Positive kernels for the spin-1 chain with Heisenberg couplings (3/4)^(r − 1)

Each site n ∈ ℤ has a spin Sₙ of length 1 (ħ = 1), and

H = Σₙ Σᵣ J(r) Sₙ·Sₙ₊ᵣ,

with J(r) = (3/4)^(r − 1) for every r ≥ 1. Bound the ground-state energy per site, e, with no cut-off on the range.

Bounds are rounded outwards (lower ones down, upper ones up), and each term of a lower bound, such as the self-energy, is rounded down. Gaps and percentages come from the printed numbers.

For a block of ℓ adjacent spins with total spin T, let Q(ℓ) = T² ≥ 0. Summed over positions, it holds each pair at distance r < ℓ with weight 2(ℓ − r), and each Sₙ² with weight ℓ. Since J = 1, 3/4, 9/16, 27/64, 81/256, 243/1024, … is convex, the numbers a(ℓ) = [J(ℓ − 1) − 2J(ℓ) + J(ℓ + 1)]/2 are positive: a(4) = 9/512, a(5) = 27/2048, a(6) = 81/8192, a(7) ≈ 0.00742, …. Per site, the sum of a(ℓ)Q(ℓ) over ℓ ≥ 4 is ½G(0) Sₙ² + Σᵣ G(r) Sₙ·Sₙ₊ᵣ, where G equals J for r ≥ 3 and continues inwards along a straight line, G(2) = 45/64, G(1) = 27/32 and G(0) = 63/64. G is called a positive kernel because this operator is nonnegative.

Taking that operator out of H leaves J − G = 5/32 at r = 1 and 3/64 at r = 2, and the self-energy −(63/128) Sₙ² = −63/64. Apart from that constant, this is the sum of the translates of

K = (5/64) (S₁·S₂ + S₂·S₃) + (3/64) S₁·S₃,

and so at least K's lowest level per site. The sectors of K begin at −13/64 ≈ −0.20312 for total spin 0 (1 multiplet), −0.1875 for 1 (3), −0.03125 for 2 (2) and 13/64 ≈ 0.203 for 3 (1). So e ≥ −0.2032 − 0.9844 = −1.1876.

A matrix-product state of bond dimension 24, with blocks of over 49 spins bounded piecewise by Cauchy–Schwarz, gives e ≤ −1.0673. It has ⟨Q(4)⟩ = 1.46, ⟨Q(5)⟩ = 1.52, ⟨Q(6)⟩ = 1.50, ⟨Q(7)⟩ = 1.51 and ⟨Q(12)⟩ = 1.51. Its Σ a(ℓ)⟨Q(ℓ)⟩ over 4 ≤ ℓ ≤ 49 is 0.105, which is 87% of the gap from −1.0673 down to −1.1876.

Using only blocks with ℓ ≥ 6 gives G(0), …, G(4) ≈ 0.71191, 0.6328, 0.5537, 0.4746, 0.3955, so J − G ≈ 0.3672, 0.1963, 0.0879, 0.0264. Sharing each remaining term unevenly among its copies on five spins gives

K = 0.07 S₁·S₂ + 0.1136 S₂·S₃ + 0.1136 S₃·S₄ + 0.07 S₄·S₅ + 0.06 S₁·S₃ + 0.0763 S₂·S₄ + 0.06 S₃·S₅ + 0.04395 S₁·S₄ + 0.04395 S₂·S₅ + 0.0264 S₁·S₅.

The lowest sectors of K begin at −0.4273 for total spin 0, −0.414 for 1, −0.295 for 2 and −0.127 for 3. So e ≥ −0.4273 − 0.7120 (self-energy) − 0.0002 (rounding of the couplings) = −1.1395.

Below, couplings that fit in a cluster are bounded by minimizing over density matrices with equal left and right marginals. The longer ones are each set to their least value, −2 J(r), or absorbed in a kernel that equals J at those distances. It is the straight line, or an optimized one that may hold any squares of weighted sums of 25 adjacent spins. A gap is the distance to −1.0673 as a fraction of |e| ≈ 1.0673.

spins | ΣJ beyond the cluster | bond by bond | gap | straight line | gap | optimized | gap | its time
3 | 2.3 | −6.25001 | 486% | −1.1876 | 11% | −1.098 | 2.9% | 0.06 s
4 | 1.7 | −4.969 | 366% | −1.172 | 9.8% | −1.098 | 2.9% | 0.09 s
5 | 1.3 | −3.987 | 274% | −1.139 | 6.7% | −1.081 | 1.3% | 0.1 s
6 | 0.95 | −3.261 | 206% | −1.126 | 5.5% | −1.081 | 1.3% | 0.4 s
7 | 0.71 | −2.711 | 154% | −1.109 | 3.9% | −1.0744 | 0.67% | 5 s

Altogether −1.0744 ≤ e ≤ −1.0673. The lower bound comes from the table's optimized entry for seven spins, by a separate certificate that is not printed. On seven spins the optimized kernel leaves a gap of 0.0071, 232 times smaller than the 1.6437 from bounding far bonds one by one. The kernels there, and the uncertified means of Sₙ·Sₙ₊ᵣ, are:

r | J | straight-line G | optimized G | mean with the optimized G | in the trial state
0 | – | 0.49 | 0.53 | – | –
1 | 1.0 | 0.44 | 0.51 | −1.356 | −1.354
2 | 0.75 | 0.40 | 0.48 | 0.501 | 0.500
3 | 0.56 | 0.36 | 0.42 | −0.181 | −0.206
4 | 0.42 | 0.31 | 0.36 | −0.017 | 0.087
5 | 0.32 | 0.27 | 0.30 | 0.249 | −0.039
6 | 0.24 | 0.22 | 0.23 | −0.808 | 0.018